Ground-space overlaps and the gap of a 5-state chain with a matrix-product ground state

On an infinite chain with the states |0⟩, |1⟩, |2⟩, |3⟩, |4⟩, Ω has amplitudes ⋯A(s₁)A(s₂)⋯, where
A(0) = [[0,1,0], [0,0,1], [1,0,0]]
A(1) = [[2,0,0], [0,1,0], [0,0,1]]
A(2) = [[0,0,1], [−1,0,0], [0,1,0]]
A(3) = [[1,0,0], [0,2,0], [0,0,2]]
A(4) = [[0,0,1], [1,0,0], [0,−1,0]]
In H = Σhᵢ, each h projects 2 adjacent sites on the kernel of their density matrix in Ω. Bound the bulk gap Δ.

All bounds are rounded outwards (lower ones down, upper ones up). Percentages come from the printed bounds.

The entries of A(s₁)A(s₂) give the 2-site states that occur in Ω:
(1,1): −|02⟩ + |04⟩ + 4|11⟩ + 2|13⟩ + |20⟩ + 2|31⟩ + |33⟩ + |40⟩
(1,2): |01⟩ + 2|03⟩ + 2|10⟩ + |22⟩ − |24⟩ + |30⟩ + |42⟩ − |44⟩
(1,3): |00⟩ + 2|12⟩ + 2|14⟩ + |21⟩ + 2|23⟩ + |32⟩ + |34⟩ + |41⟩ + 2|43⟩
(2,1): |00⟩ − |12⟩ + |14⟩ − 2|21⟩ − |23⟩ − 2|32⟩ + 2|34⟩ + 2|41⟩ + |43⟩
(2,2): |02⟩ − |04⟩ + |11⟩ + 2|13⟩ − |20⟩ + 2|31⟩ + 4|33⟩ + |40⟩
(2,3): |01⟩ + 2|03⟩ + |10⟩ − |22⟩ − |24⟩ + 2|30⟩ + |42⟩ + |44⟩
(3,1): 2|01⟩ + |03⟩ + |10⟩ − |22⟩ + |24⟩ + 2|30⟩ + |42⟩ − |44⟩
(3,2): |00⟩ + |12⟩ − |14⟩ + |21⟩ + 2|23⟩ + 2|32⟩ − 2|34⟩ − |41⟩ − 2|43⟩
(3,3): |02⟩ + |04⟩ + |11⟩ + 2|13⟩ + |20⟩ + 2|31⟩ + 4|33⟩ − |40⟩
They span 9 of 25 dimensions. Products of length 2 span all 3×3 matrices and 3 sites have exactly 9 zero-energy states. So on any longer stretch those differ only by their end indices, and Ω is the infinite chain's only one.

Lower bounds. Let εₘ be the least nonzero level of m consecutive terms with open ends. Terms more than 1 apart commute, so their products are ≥ 0, and ‖h‖ ≤ 1. Squaring the block and adding its translates, as Knabe did, then gives Δ ≥ (mεₘ − 1)/(m − 1), which no length below makes positive. A semidefinite program also looks for a γ for which H² − γH splits into positive m-term pieces and positive distant products, so Δ ≥ γ.
m | largest matrix | εₘ ≥ | unknowns in the program | γ | seconds
2 | 42 | 0.1049 | 51 | fails (≈ −0.43) | 0.05
3 | 209 | 0.0783 | 2301 | fails (≈ −0.042) | 5

The transfer map E(X) = ΣA(s)XA(s)ᵀ is [[5,1,2], [2,5,1], [1,2,5]] on X₁₁,X₂₂,X₃₃ and [[4,1,0], [−2,5,1], [1,0,4]] on X₁₂,X₂₃,X₃₁ (likewise transposed). From (x − 8)(x² − 7x + 13)(x³ − 13x² + 58x − 89)² = 0 its top eigenvalue is λ = 8, with left eigenvector L = diag(1, 1, 1) and right R = diag(1, 1, 1). The next in modulus is 4.57, so the correlation length is 1.79.

Inner products of n-site ground states are entries of Eⁿ, here block by block:
E²: [[29,14,21], [21,29,14], [14,21,29]]; [[14,9,1], [−17,23,9], [8,1,16]]
E³: [[194,141,177], [177,194,141], [141,177,194]]; [[39,59,13], [−105,98,59], [46,13,65]]
They fix δ = ‖G_XY G_YZ − G_XYZ‖, where G projects on the zero-energy states of adjacent stretches X, Y, Z. Following Fannes, Nachtergaele and Werner, cover the chain by blocks XY of m terms, s = |X| = |Z| sites apart. Each is at least εₘ(1 − G), and those projectors add up to an operator with gap at least 1 − 2δ. Averaging over the s placements gives Δ ≥ (s/m)εₘ(1 − 2δ):
2+1+2 sites: δ ≤ 0.824, no bound
2+2+2 sites: δ ≤ 0.594, no bound
Longer blocks need no diagonalization, as H_XYZ ≥ (H_XY + H_YZ)/2 has at least (1 − δ)/2 times the gap of its parts. On 2+2+2 sites δ ≤ 0.594, so ε₅ ≥ 0.0158. Then 3+3+3 sites have δ ≤ 0.354, so Δ ≥ (3/5)·0.0158·0.292 ≥ 0.00276.
Nachtergaele's martingale method instead sorts an excitation by the leftmost site Z at which it leaves the ground space. If YZ has n sites and m terms, X is infinite and δ√n < 1, then Δ ≥ εₘ(1 − δ√n)²/m:
∞+2+1 sites: δ ≤ 0.474, δ√3 ≤ 0.821, Δ ≥ 0.1049·0.179²/2 ≥ 0.00168
∞+3+1 sites: δ ≤ 0.317, δ√4 ≤ 0.634, Δ ≥ 0.0783·0.366²/3 ≥ 0.00349

One site has density matrix [[3,0,0,0,0], [0,6,0,6,0], [0,0,3,0,−1], [0,6,0,9,0], [0,0,−1,0,3]]/24. A single mode Σₓe^(ikx)(Oₓ − ⟨O⟩)Ω is orthogonal to Ω, so Δ is at most its energy f/S, where f and S are the Fourier sums over all x of ⟨O₀†HOₓ⟩ and of the connected Cₓ = ⟨O₀†Oₓ⟩. The 9 best distinct bounds from the |s⟩⟨t| (all of these have ⟨O⟩ = 0), with k the best multiple of π/2 or π/3 for each O:
O | C₀, C₁, C₂ | f | k | S | Δ ≤
|1⟩⟨0| | 1/8, 5/192, 1/64 | 0.1387 − 0.03030 cos k | 0 | 67/264 | 0.428
|1⟩⟨2| | 1/8, 5/192, 7/512 | 0.13874 − 0.031503 cos k | 0 | 307/1320 | 0.462
|1⟩⟨4| | 1/8, 5/192, 9/512 | 0.1387 − 0.02947 cos k | 0 | 67/264 | 0.431
|2⟩⟨3| | 3/8, 1/24, 13/512 | 0.4352 − 0.1557 cos k | 0 | 149/264 | 0.496
|3⟩⟨0| | 1/8, 1/24, 3/128 | 0.105 − 0.0213 cos k | 0 | 37/120 | 0.272
|3⟩⟨2| | 1/8, 1/24, 13/512 | 0.105 − 0.0256 cos k | 0 | 83/264 | 0.253
|3⟩⟨4| | 1/8, 1/24, 11/512 | 0.105 − 0.0266 cos k | 0 | 371/1320 | 0.279
|4⟩⟨1| | 1/4, 5/192, 9/512 | 0.2799 − 0.08900 cos k | 0 | 25/66 | 0.504
|4⟩⟨3| | 3/8, 1/24, 11/512 | 0.4118 − 0.1560 cos k | 0 | 701/1320 | 0.482
Optimizing a plane wave of one tensor that replaces the A's on 1, 2, 3 sites (36, 180, 900 parameters, 4 s) gives Δ ≤ 0.0757, 0.0675, 0.0642 at k = 0.

So 0.00349 ≤ Δ ≤ 0.0642, a width of 95% of the upper bound. Overlapping blocks reach 4.3% of the upper bound, and the martingale method 5.4%.